Quantum free energy of a double well coupled to two oscillators at T = 1

With ħ and Boltzmann's constant 1, H = (p_x² + p_y² + p_z²)/2 + V on the whole of space, and V = −(1/2)x² + (1/2)(−(1/2)x + y)² + (9/2)(−(1/2)x + z)² + x⁴. Bound F = −T ln Z, where Z = tr e^(−H/T).

Bounds are rounded outwards (lower ones down, upper ones up), and the gaps between them come from the printed numbers, unless stated otherwise.

Expanded, V = x⁴ + (3/4)x² − (1/2)xy − (9/2)xz + (1/2)y² + (9/2)z².

Take a Gaussian state centred at 0 with covariances [11/30, 2/15, 1/6; 2/15, 7/6, 1/15; 1/6, 1/15, 4/15] in position and [3/2, 0, −3/8; 0, 9/8, 0; −3/8, 0, 13/8] in momentum. By Wick, ⟨x⁴⟩ = 121/300, ⟨x²⟩ = 11/30, ⟨xy⟩ = 2/15, ⟨xz⟩ = 1/6, ⟨y²⟩ = 7/6 and ⟨z²⟩ = 4/15, so ⟨H⟩ = 17/8 + 121/300 + 11/40 − 1/15 − 3/4 + 7/12 + 6/5 = 377/100. The covariances' product has eigenvalues (n + ½)² = 0.27498, 0.54398, 1.35187, and those Bose occupations give the entropy S = Σ[(n + 1)ln(n + 1) − n ln n] ≈ 1.8385. Any state has ⟨H⟩ − TS ≥ F (Gibbs–Bogoliubov), so F ≤ 1.9315.

Oscillator states |n,m,l⟩ of frequencies 2, 1 and 3 have ⟨H⟩ = (3/8)n² + (7/4)n + m + 3l + 23/8, whose lowest values are 2.875, 3.875, 4.875, 5.000, 5.875, 5.875, 6.000. By Peierls's inequality their Boltzmann factors sum to at most Z, so all those with n, m, l ≤ 9 together give F ≤ 2.2464.

From below, V = (25/12)x² − (1/2)xy − (9/2)xz + (1/2)y² + (9/2)z² − 4/9 + P with P = (x² − 2/3)² ≥ 0. Dropping P lowers every level, and leaves a harmonic well with floor −4/9, Hessian [25/6, −1/2, −9/2; −1/2, 1, 0; −9/2, 0, 9] and ω² = 0.7427, 1.7266, 11.6974. The floor plus Σ T ln(2 sinh(ω/2T)), about −0.4444 − 0.1180 + 0.3440 + 1.6768, gives F ≥ 1.4584.

Another split, picked for its gap in a larger basis, is V = (15/4)x² − (1/2)xy − (9/2)xz + (1/2)y² + (9/2)z² − 9/4 + P with P = (x² − 3/2)². Now keep P, and let Π project on the harmonic well's states of few quanta. The levels of ΠHΠ bound F from above. Replacing P by the smaller PΠ(ΠPΠ)⁻¹ΠP (Bazley–Fox) bounds it from below, and changes only finitely many harmonic levels, so the rest sum exactly. Gaps are relative to the estimated mean energy above V's minimum, Δ ≈ 3.82.
quanta | states | F ≥ | F ≤ | gap/Δ | time
1 | 4 | 1.343 | 2.221 | 23% | <0.01 s
2 | 10 | 1.630 | 2.011 | 10% | <0.01 s
3 | 20 | 1.769 | 1.930 | 4.2% | 0.01 s
4 | 35 | 1.828 | 1.898 | 1.8% | 0.02 s
6 | 84 | 1.862 | 1.875 | 0.34% | 0.07 s
8 | 165 | 1.8676 | 1.8698 | 0.058% | 0.2 s
11 | 364 | 1.86853 | 1.86870 | 0.0045% | 1 s
14 | 680 | 1.868596 | 1.868609 | 0.00034% | 4 s
With 35 states the first levels lie in [2.6588, 2.6595], [3.56, 3.58], [4.06, 4.10], [4.47, 4.50], [5.06, 5.10], [5.38, 5.50], [5.79, 5.86]. With the first split, 84 states would leave an unrounded gap of 0.82% of Δ. That split's harmonic bound beats the first row's lower bound.

These are the bounds on F over a range of temperatures, with each simple method's parameters chosen anew.
T | harmonic: F ≥ | 680 states | Gaussian: F ≤ | Peierls: F ≤
2 | −1.513 | [−0.859, −0.852] | −0.722 | −0.264
1 | 1.458 | [1.868, 1.869] | 1.932 | 2.247
1/2 | 2.239 | [2.540, 2.541] | 2.573 | 2.794
1/4 | 2.399 | [2.651, 2.652] | 2.675 | 2.871